The ground-state spin of spins 2 on a fan of 5 triangles

All 7 sites have spin s = 2. H = Σ J Sᵢ·Sⱼ over 11 bonds:
J = 3 on 1–2, 2–3, 4–5, 5–6
J = 1 on 1–7, 2–7, 3–4, 3–7, 4–7, 5–7, 6–7
Without diagonalizing, which total spin from 0 to 14 has the least energy E(S)? M is the total Sᶻ.

Bounds are rounded outwards (lower ones down, upper ones up). Differences and the percentage come from the printed bounds.

Lieb–Mattis fails on the loop 1–2–7–1, with its 3 antiferromagnetic bonds. A best collinear state turns 2, 4, 6 down and frustrates 1–7, 3–7, 5–7, for an energy −76 + 2×12 = −52 and |M| = 2.

S(A) sums the spins on the sites A, and a ⊗ b → c gives the sizes of two spins and of their sum. In a coupled state Sᵢ acts as gᵢS(A) (projection theorem), with g = 1 at first. Joining A to B adds the energy K times the product S(A)·S(B), where K = Σ J gᵢgⱼ over the bonds between them:
  Align S(1,3) to 4: g = 1/2.
  Align S(4,6) to 4: g = 1/2.
  S(1,3) with S₂, 4 ⊗ 2 → 2: product (6 − 20 − 6)/2 = −10, K = 2×3×(1/2) = 3, energy −30; g scales by (20 − 10)/6 = 5/3 and −2/3.
  S(1,2,3) with S₇, 2 ⊗ 2 → 2: product (6 − 6 − 6)/2 = −3, K = 2×1×(5/6) + 1×(−2/3) = 1, energy −3; g scales by 1/2 and 1/2.
  S(1,2,3,7) with S(4,6), 2 ⊗ 4 → 2: product (6 − 6 − 20)/2 = −10, K = 1×(5/12)×(1/2) + 2×1×(1/2)×(1/2) = 17/24, energy −85/12; g scales by (6 − 10)/6 = −2/3 and 5/3.
  S(1,2,3,4,6,7) with S₅, 2 ⊗ 2 → 0: product (0 − 6 − 6)/2 = −6, K = 2×3×(5/6) + 1×(−1/3) = 14/3, energy −28.
So min E ≤ −30 − 3 − 85/12 − 28 = −817/12, with S = 0. A matrix-product state certifies E(1) ≤ −68.981. Any sector with a lower bound above that is out.

Split H − 9M into solvable pieces, whose minima add up to a lower bound. M′ is a piece's own M:
  S₂·S₃ is least at 2 ⊗ 2 → 0: −6; likewise S₄·S₅
  2 S₂·S(1,3) − 6M′ is least at 2 ⊗ 4 → 2: 2×(−10) − 6×2 = −32; likewise S₅·S(4,6)
  0.5 S(1,2,7)² − 3M′ is least at spin 2: 0.5×6 − 3×2 = −3; likewise S(5,6,7)²
  0.5 S(3,4,7)² − 3M′ is least at spin 2: 0.5×6 − 3×2 = −3
Bonds in several pieces get their full J: 2 + 1 = 3 on 1–2, 2–3 (and bonds equivalent by symmetry). The pieces' fields total 6 + 3 = 9 on 1…6; 3×3 = 9 on 7. Subtract the squares' s(s+1) terms, 27. The sum is −2×6 − 2×32 − 2×3 − 3 − 27 = −112, so at M = S, E(S) ≥ −112 + 9S. That reaches −68.981 at S ≈ 4.78, and excludes S ≥ 5.

A moment bound minimizes ⟨H⟩ requiring only ⟨O†O⟩ ≥ 0 for spin polynomials O of a given degree (at degree 3, scalars and vectors on connected sites), and that S² acts as S(S+1) in the moments used. Optimality adds two facts about a sector's lowest state: ⟨[H, Sᵢ·Sⱼ×Sₖ]⟩ = 0, and ⟨[O, [H, O]]⟩ ≥ 0 for O = Σ c Sᵢ·Sⱼ. Certified bounds on E(S) (costs are for S = 1), with a dash where one wasn't run:
S | multiplets | degree 1 (12 moments, <0.1 s) ≥ | degree 2 (135, <0.1 s) ≥ | + optimality (135, 0.1 s) ≥ | + degree 3 (645, 1 s) ≥ | trial ≤
0 | 260 | −82.076 | −68.978 | −68.912 | −68.837 | −68.834
1 | 735 | −82.106 | −69.186 | −69.114 | −68.986 | −68.981
2 | 1085 | −80.282 | −68.105 | −68.050 | −67.897 | −67.891
3 | 1260 | −77.282 | −65.118 | – | – | –
4 | 1260 | −73.282 | −61.117 | – | – | –
The spins not listed are already excluded.

Degree 1 removes none; degree 2 removes S = 0, 2, 3 and 4. E(1) is enclosed to 0.005 (0.0072% of 68.981). So the ground state has S = 1, and not the collinear 2. The lowest level of another spin lies between −68.837 + 68.981 = 0.144 and −68.834 + 68.986 = 0.152 higher.

Uncertified mean ⟨Sᶻᵢ⟩ at M = S = 1 in the last relaxation (trial state in brackets): 0.88 (0.88) on {1,6}, −0.52 (−0.52) on {2,5}, 0.64 (0.64) on {3,4}, −1.00 (−1.00) on {7}.